Electron capture from He⁺ (n = 2) into Sc²⁰⁺ (n = 14)

An electron in ℝ³ has H = −½Δ − 21/r_A − 2/r_B in atomic units, with A and B fixed R apart. In ξ = (r_A+r_B)/R and η = (r_B−r_A)/R, the level 15tσ of ScHe²²⁺ has axial angular momentum m = 0, no node in ξ and 14 nodes in η, and 16uσ has one more in η (the names are those of the united atom). How close do their energies E come for 25 ≤ R ≤ 35?

Bounds are rounded outwards (lower ones down, upper ones up). Percentages and the tables' bounds on the gap come from the printed numbers.

A's n = 14 parabolic state with n₁ = 0, n₂ = 13 has E ≈ −9/8 − 2/R − 26/R² − 364/R³, and B's n = 2 state with n₂ = 1 has E ≈ −1/2 − 21/R − 63/(2R²) − 63/(2R³). To order 1/R these uncertified curves meet at 19/(5/8) = 30.4, and with all their terms at 30.1. Their combinations have 13 + 1 = 14 or 15 nodes in η.

With E = −2p²/R², 2r_Ar_B(H−E) is the sum of X = −∂(ξ²−1)∂ + p²(ξ²−1) − 23Rξ on ξ > 1 and Y = −∂(1−η²)∂ + p²(1−η²) − 19Rη on |η| < 1. Both levels use X's lowest eigenvalue α, with Y's 15th or 16th β. Those never coincide, so 15tσ and 16uσ can't cross. As α + β grows with p and vanishes at a level, the level is above a trial energy exactly when α + β > 0 there. On Laguerre and Legendre series, X and Y are diagonal plus a sum of squares. Dropping the squares beyond a cut gives exact floors under α and β, and zeroing the coefficients beyond it gives ceilings.
At R = 29.53 and p = 23.38, 15tσ has α ≤ −648.69 and β ≤ 648.50, so α + β ≤ −0.19, and 16uσ has α ≥ −648.7 and β ≥ 649.1, so α + β ≥ 0.4. In Y, 546.6(1−η²) − 561.1η crests at η = −0.51 with the value 690.6, 42.1 above 15tσ's β ≈ 648.5, so the electron has to tunnel from B to A.

At 29.53, cuts at N Laguerre and L Legendre terms give:
N | L | 15tσ | 16uσ | apart by at least | time
3 | 30 | [−2.21, −1.25] | [−2.16, −1.15] | overlap | 20 ms
3 | 33 | [−1.66, −1.25] | [−1.44, −1.21] | overlap | 20 ms
3 | 36 | [−1.278, −1.253] | [−1.271, −1.246] | overlap | 20 ms
4 | 39 | [−1.25532, −1.25448] | [−1.25223, −1.25160] | 0.00225 | 20 ms
4 | 42 | [−1.25470, −1.25464] | [−1.25182, −1.25176] | 0.00282 | 20 ms
5 | 46 | [−1.25465, −1.25464] | [−1.25177, −1.25176] | 0.00287 | 30 ms

From 25 to 35 the two trade places. The last column has each one's probability (uncertified) of being on B's side of the crest in Y's potential.
R | 15tσ | 16uσ | gap ≤ | on B
25 | [−1.403, −1.402] | [−1.311, −1.310] | 0.093 | 0.95, 0.09
29.1 | [−1.2655, −1.2654] | [−1.2569, −1.2568] | 0.0087 | 0.94, 0.05
29.4 | [−1.2575, −1.2574] | [−1.2537, −1.2536] | 0.0039 | 0.78, 0.22
29.53 | [−1.254645, −1.254644] | [−1.251766, −1.251765] | 0.00288 | 0.46, 0.54
29.7 | [−1.2523, −1.2522] | [−1.2481, −1.2480] | 0.0043 | 0.10, 0.89
30 | [−1.2494, −1.2493] | [−1.2404, −1.2403] | 0.0091 | 0.01, 0.98
35 | [−1.219, −1.218] | [−1.129, −1.128] | 0.091 | <0.01, >0.99

A table says nothing between its rows, but the product RE falls as R grows, by the virial theorem. So on a stretch [x, y] the gap is at least (y × 16uσ's floor at y − x × 15tσ's ceiling at x)/y. For instance,
on [32.7, 35], (32.7×1.23 − 35×1.129)/35 ≥ 0.0201;
on [31.4, 32.7], (31.4×1.238 − 32.7×1.176)/32.7 ≥ 0.0127;
on [30.63, 31.4], (30.63×1.244 − 31.4×1.206)/31.4 ≥ 0.00749;
on [29.545, 29.574], (29.545×1.25437 − 29.574×1.25092)/29.574 ≥ 0.00221;
on [29.517, 29.545], (29.517×1.25488 − 29.545×1.25149)/29.545 ≥ 0.00220;
on [29.487, 29.517], (29.487×1.25549 − 29.517×1.252)/29.517 ≥ 0.00221;
on [25.6, 27.48], (25.6×1.379 − 27.48×1.275)/27.48 ≥ 0.00965;
on [25, 25.6], (25×1.402 − 25.6×1.302)/25.6 ≥ 0.0671.
22 stretches prove a gap of at least 0.00200, 33 stretches (1.1 s) prove 0.00260, and 68 stretches (2.3 s) prove 0.00283. So the least gap is in [0.00283, 0.00288], which fixes it to 1.8%; its top end is 0.58% of He⁺'s n = 2 binding energy.

The slopes of the two series differ by 19/R² + 11/R³ − 998/R⁴ = 0.0209 at R = 29.5. With that, Landau–Zener theory (no bound) gives even odds of capture in one passage at the radial speed π(0.00288)²/(2 ln 2 × 0.0209) = 0.00090.